The mixture A₄B₂C in a one-dimensional trap, with contact forces

Four bosons A of mass 4, two bosons B of mass 2 and one particle C of mass 3 move in ℝ, each with p²/2m + ½mx² (ħ = ω = 1). A pair at distance r has V = 0.5δ(r) for AA, V = −0.75δ(r) for AB, V = δ(r) for AC, V = 0 for BB and V = −0.25δ(r) for BC. E is the ground-state energy.

Bounds, including those on the pairs' levels, are rounded outwards (lower ones down, upper ones up). The gap and percentages come from the printed numbers.

The total mass is 16 + 4 + 3 = 23. Post's identity makes H − 1/2 a sum of pair terms ½wp² + ½kr² + V, with k = mm′/23 and w = (m + m′)²/(23mm′). For gδ(r) the lowest level is η√(wk), where 2Γ(¾ − η/2)/Γ(¼ − η/2) = −γ and γ = g/(w³k)^¼.
pair | number | k | w | √(wk) | γ | η | level ≥
AA | 6 | 16/23 | 4/23 | 0.3478 | 2.033 | 1.0884 | 0.3785
AB | 8 | 8/23 | 9/46 | 0.26087 | −3.319764 | −5.48804 | −1.4317
AC | 4 | 12/23 | 49/276 | 0.3043 | 4.302 | 1.2679 | 0.3858
BB | 1 | 4/23 | 4/23 | 0.1739 | 0 | 0.5000 | 0.0869
BC | 2 | 6/23 | 25/138 | 0.2174 | −1.25976 | −0.6750 | −0.1468
So E ≥ 0.5 + 6 × 0.3785 − 8 × 1.4317 + 4 × 0.3858 + 0.0869 − 2 × 0.1468 = −7.3461.

The internal kinetic energy of A₄ and B₂ can be reshared, since any normalized mix of pᵢ − P/N, pⱼ − P′/N′ and two species' relative momentum is conjugate to r, with P and P′ their total momenta. A share s from N bosons of total mass M gives like pairs w = 4s/M, and n unlike pairs √w = Σ√(s(N − 1)²/Mn) + √((M + M′)²/23MM′n). A gives 0.168 (was 16/23) to AA, 0.801 (was 4/23) to AB and 0.031 (was 3/23) to AC; B gives 0.945 (was 16/23) to AB, 0.003 (was 4/23) to BB and 0.052 (was 3/23) to BC (70 ms to optimize).
pair | w, rounded down | √(wk) | γ | η | level ≥
AA | 0.168 × 1/4 ≥ 0.042000 | 0.17093 | 5.9011 | 1.32400 | 0.2263
AB | [√(0.801 × 9/128) + √(0.945 × 1/32) + √(25/736)]² ≥ 0.35220 | 0.3500 | −2.13614 | −2.2302 | −0.7806
AC | [√(0.031 × 9/64) + √(361/4416)]² ≥ 0.12386 | 0.2542 | 5.636 | 1.3166 | 0.3346
BB | 0.003 × 1 ≥ 0.0030000 | 0.02284 | 0 | 0.5000 | 0.0114
BC | [√(0.052 × 1/8) + √(49/552)]² ≥ 0.14330 | 0.1933 | −1.5019 | −1.0358 | −0.2003
Now E ≥ 0.5 + 6 × 0.2263 − 8 × 0.7806 + 4 × 0.3346 + 0.0114 − 2 × 0.2003 = −3.4378.

From above take exp(−½Σar²), with a = 0.38 for AA, 1.3 for AB, 0.11 for AC, 0.33 for BB and 0.2 for BC. A pair has ⟨r²⟩ = (1/2)R and ⟨δ⟩ = 1/√(πR), where R is its resistance in a network of conductances a. Modes within A have stiffness 4 × 0.38 + 2 × 1.3 + 1 × 0.11 = 4.23 and within B have stiffness 4 × 1.3 + 2 × 0.33 + 1 × 0.2 = 6.06. Energies are rounded up.
pair | R | (1/4)a(1/m + 1/m′) | (1/4)kR | ⟨V⟩ | all such pairs
AA | 2/4.23 ≈ 0.4728 | 0.0475 | 0.0823 | 0.4103 | 3.2406
AB | (3/4)/4.23 + (1/2)/6.06 + 1/10.6095 ≈ 0.35407 | 0.2438 | 0.0308 | −0.7111 | −3.4920
AC | (3/4)/4.23 + 1/0.825185 ≈ 1.3892 | 0.0161 | 0.1812 | 0.4787 | 2.7040
BB | 2/6.06 ≈ 0.3300 | 0.0825 | 0.0144 | 0 | 0.0969
BC | (1/2)/6.06 + 1/0.8221 ≈ 1.299 | 0.0417 | 0.0848 | −0.1237 | 0.0056
With the centre of mass, E ≤ 3.0551.

So −3.4378 ≤ E ≤ 3.0551. The gap 6.4929 is 63% of the trial state's Σ|⟨V⟩| = 10.3, and resharing closed 38% of Post's. Gaussians of the unrounded widths overshoot the reshared levels by totals of 1.7310 for AA, 2.7918 for AB, 1.3904 for AC, 0.0053 for BB and 0.3780 for BC, leaving 0.1964 for the trial state's extra kinetic energy and rounding. Attraction wins, as E is below the free 3.5.

Changing only AB gives:
V for AB | A's share to AB | Post | reshared | upper
0.75δ(r) | 0.214 | 6.637 | 6.708 | 10.357
−0.375δ(r) | 0.506 | 1.396 | 1.958 | 5.521
−1.5δ(r) | 0.967 | −41.882 | −21.516 | −5.004